Bounds on the pair-binding energy of a 10-site piece of the triangular lattice in the attractive Hubbard model

The sites, with one orbital each, lie on a triangular grid:

 1   2   3
   4       5   6
     7   8   9
          10

The 14 nearest-neighbour bonds are 1–2–3, 5–6, 7–8–9–10, 1–4, 2–4, 3–5, 4–7, 5–8, 5–9, 6–9 and 8–10. The Hamiltonian is H = −t Σ hᵢⱼ + Σ εᵢnᵢ + U Σ nᵢ↑nᵢ↓, where hᵢⱼ = Σσ (c†ᵢσ cⱼσ + h.c.) hops along a bond. Here t = 1 and U = −4, so energies are in units of t. The site energy εᵢ is 3 on sites 5 and 8, and 0 elsewhere.

E(N) is the lowest energy of this finite lattice model with N electrons and any spin. We bound Δ = E(10) + E(8) − 2E(9).

Bounds are rounded outwards (lower ones down, upper ones up). Differences and percentages come from the printed numbers.

The one-electron levels are −2.4097, −2.0961, −0.8248, −0.1766, −0.1542, 1.2014, 1.3950, 1.5379, 3.0637 and 4.4636, so nine free electrons leave an open shell, with one in the orbital at −0.1542. Site by site, the frontier orbital is (0.53, 0.04, −0.56, 0.04, −0.13, 0.14, −0.56, −0.13, 0.15, 0.14) at −0.1542.

energy | N = 8 | N = 9 | N = 10 | second difference
free electrons | −11.0144 | −11.1686 | −11.3228 | 0.0000
least interaction energy | −16 | −16 | −20 | −4
best determinant found (upper bounds) | −20.612 | −21.629 | −24.633 | −1.987
Lanczos vector (upper bounds) | −21.466 | −22.566 | −25.611 | −1.945

The Lanczos vectors have spins 0, 1/2 and 0. To prove Δ < 0, a lower bound on E(9) must exceed the mean of its neighbours' upper bounds, −23.5385. For each N we minimize ⟨H⟩ over moments for which ⟨A†B⟩ is a positive semidefinite matrix and ⟨A†(Σnᵢ − N)⟩ = 0, averaging over the symmetry (2↔4, 3↔7, 5↔8, 6↔10), and verify the dual solution in interval arithmetic. For N = 9 every multiplet has a member with total Sᶻ = ½, so that is fixed too. Rung 0 draws A and B from 1, cᵢσ, nᵢ, nᵢ↑nᵢ↓, cᵢ↑cᵢ↓ and the spins Sᵢ, and each later rung adds a family, all together with adjoints, spin-rotated images and i ↔ j.

rung | added | most moments | seconds | E(8) ≥ | E(9) ≥ | E(10) ≥ | Δ ≥ | Δ ≤
0 | – | 331 | 0.2 | −27.015 | −27.169 | −31.324 | −13.207 | 7.261
1 | nᵢ↓cᵢ↑ on the 10 sites | 473 | 0.2 | −22.231 | −23.519 | −26.095 | −3.194 | −0.039
2 | c†ⱼ↓cᵢ↑cᵢ↓ on the 14 bonds | 1242 | 2.0 | −22.034 | −23.255 | −25.935 | −2.837 | −0.567
3 | nᵢcⱼ↑ on the 14 bonds | 2483 | 10 | −21.626 | −22.924 | −25.668 | −2.162 | −1.229
4 | c†ᵢσ cⱼσ′ and cᵢσ cⱼσ′ on the 14 bonds | 3542 | 24 | −21.617 | −22.902 | −25.667 | −2.152 | −1.273

Rung 1 is the first to prove Δ < 0, so no chemical potential makes N = 9 the ground state. Moving one electron between two separate copies that hold 9 each lowers their total energy by 1.273 to 2.152. The last brackets on the three energies are 0.151, 0.336 and 0.056 wide, which makes that on Δ 0.879 wide, or 45% of the trial states' |Δ|.

Rung 3 gives these bounds when it is told less about the sector. With only the mean number fixed, it admits an equal mixture of 8 and 10 electrons, so no list of operators could prove Δ < 0.

rung 3 with | E(8) ≥ | E(9) ≥ | E(10) ≥ | Δ ≥ | Δ ≤
no condition on Sᶻ | −21.626 | −23.696 | −25.668 | −2.162 | 0.315
only ⟨Σnᵢ⟩ = N | −21.626 | −23.696 | −25.668 | −2.162 | 0.315

These are some of the last rung's uncertified moments, with the symmetry-averaged trial states' in brackets.

moment | N = 8 | N = 9 | N = 10
⟨n₁⟩ | 0.784 (0.995) | 0.797 (0.578) | 1.011 (1.011)
⟨n₂⟩ | 0.778 (0.694) | 0.836 (0.812) | 0.717 (0.691)
⟨n₃⟩ | 1.405 (1.732) | 1.434 (1.369) | 1.733 (1.763)
⟨n₅⟩ | 0.127 (0.117) | 0.150 (0.131) | 0.131 (0.123)
⟨n₆⟩ | 0.776 (0.355) | 1.204 (1.489) | 1.493 (1.499)
⟨n₉⟩ | 1.043 (1.208) | 0.956 (0.820) | 0.841 (0.837)
Σ⟨nᵢ↑nᵢ↓⟩ | 3.122 (3.121) | 3.381 (3.300) | 4.103 (4.099)

Around other electron numbers, rung 3 gives:

N | E(N) ≥ | E(N) ≤ | Δ ≥ | trial Δ | Δ ≤
5 | −14.121 | −13.952 | – | – | –
6 | −17.330 | −17.203 | 1.482 | 2.018 | 2.272
7 | −18.803 | −18.436 | −2.084 | −1.797 | −1.063
8 | −21.626 | −21.466 | 1.205 | 1.930 | 2.250
9 | −22.924 | −22.566 | −2.162 | −1.945 | −1.229
10 | −25.668 | −25.611 | 2.042 | 2.615 | 2.729
11 | −26.256 | −26.041 | −2.079 | −1.926 | −1.496
12 | −28.493 | −28.397 | 1.635 | 1.961 | 2.153
13 | −28.903 | −28.792 | – | – | –